A Delsarte–Yudin test of the axes through a cyclic code of length 31 and dimension 10 over GF(2) as a ground state of −r on ℝP³⁰

N = 1024 undirected axes in ℝ³¹ act as classical particles. Two at an angle θ have the distance r = sin θ. The energy E sums −r over all 523776 pairs, and E₀ is its minimum. The candidate is the axes through the sequences of length 31 over GF(2) that obey the linear recurrence with characteristic polynomial z¹⁰ + z⁶ + z⁵ + z⁴ + 1, with each symbol replaced by ±1 and the whole vector normalized.

Bounds are rounded outwards (lower ones down, upper ones up). Unlike other decimals, differences from a bound (also as percentages) use its printed value, and shares of the slack are rounded so that they add up.

Words that differ in w places have the inner product 1 − (2/31)w. The code is linear, and listing it gives each word's partners as 31 at w = 10, 155 at w = 12, 310 at w = 14, 217 at w = 16, 155 at w = 18, 155 at w = 20. For axes these inner products are squared.

With t = cos²θ, a pair has f(t) = −(1 − t)^(1/2). The zonal polynomials of ℝP³⁰ are P₁ = (31t − 1)/30, P₂ = (385t² − 66t + 1)/320, P₃ = (3367t³ − 1295t² + 105t − 1)/2176, … Decimals are calculated from unrounded values, and then rounded.
t | partners n | f | P₁ | P₂ | P₃
1/961 | 217 | −0.999479573 | −1/31 | 2689/923521 | −0.00040999
9/961 | 310 | −0.995306363 | −11/465 | 5998/4617605 | −5.8578×10⁻⁵
25/961 | 155 | −0.986907003 | −1/155 | −6586/4617605 | 0.00042022
49/961 | 155 | −0.974172185 | 3/155 | −0.0042635 | 0.00065871
81/961 | 155 | −0.956928837 | 5/93 | −5275/923521 | 0.00030617
121/961 | 31 | −0.934927532 | 3/31 | −3482/923521 | −0.00073010
So E/N = ½ Σ n f = −503.353019. The candidate's structure factors S_k = 1 + Σ n P_k are S₁ = 0, S₂ = 4480/29791, S₃ = 1.0849, so it's a 1-design. Any configuration's S_k are sums of squares, and for h = Σ c_k P_k,
2E/N = 1024c₀ − h(1) + Σ n (f − h) + Σ_(k≥1) c_k S_k.
A bound needs h ≤ f and c₁, c₂, … ≥ 0.

In an ideal 2-design, the 1023 partners would have Σt = 993/31, Σt² = 683/341. Radau quadrature puts them at 0 and the root of 10923t − 683, that is at 0, 0.0625, with weights 510.72, 512.28. Let h touch f nearby. The divided differences of f at 0, 1/15, 1/15 are
order 0: −1, −0.966091783, −0.966091783
order 1: 0.508623254, 0.51754917
order 2: 0.133888735
Newton's products expand as
t = 1/31 + (30/31) P₁
t(t − 1/15) = 4/5115 + (22/217) P₁ + (64/77) P₂
So h = −0.983488095 + 0.505790025 P₁ + 0.111284144 P₂. The slack f − h = t(t − 1/15)² f⁽³⁾(ξ)/6 is nonnegative, like every derivative of f. Hence E₀/N ≥ (1024c₀ − h(1))/2 ≈ (1024 × (−0.983488095) − (−0.366413926))/2, and
−503.36270 ≤ E₀/N ≤ −503.35301.

These bounds differ by 0.00969, which is 3.2% of the 0.306 saved over random positions. Of the slack, 0.3% comes from t = 1/961, 3.4% from t = 9/961, 2.4% from t = 25/961, 0.7% from t = 49/961, 1.5% from t = 81/961, 5.2% from t = 121/961 and 86.5% from S₂.

Lower degrees give −503.429 (degree 1, contacts at 0.031).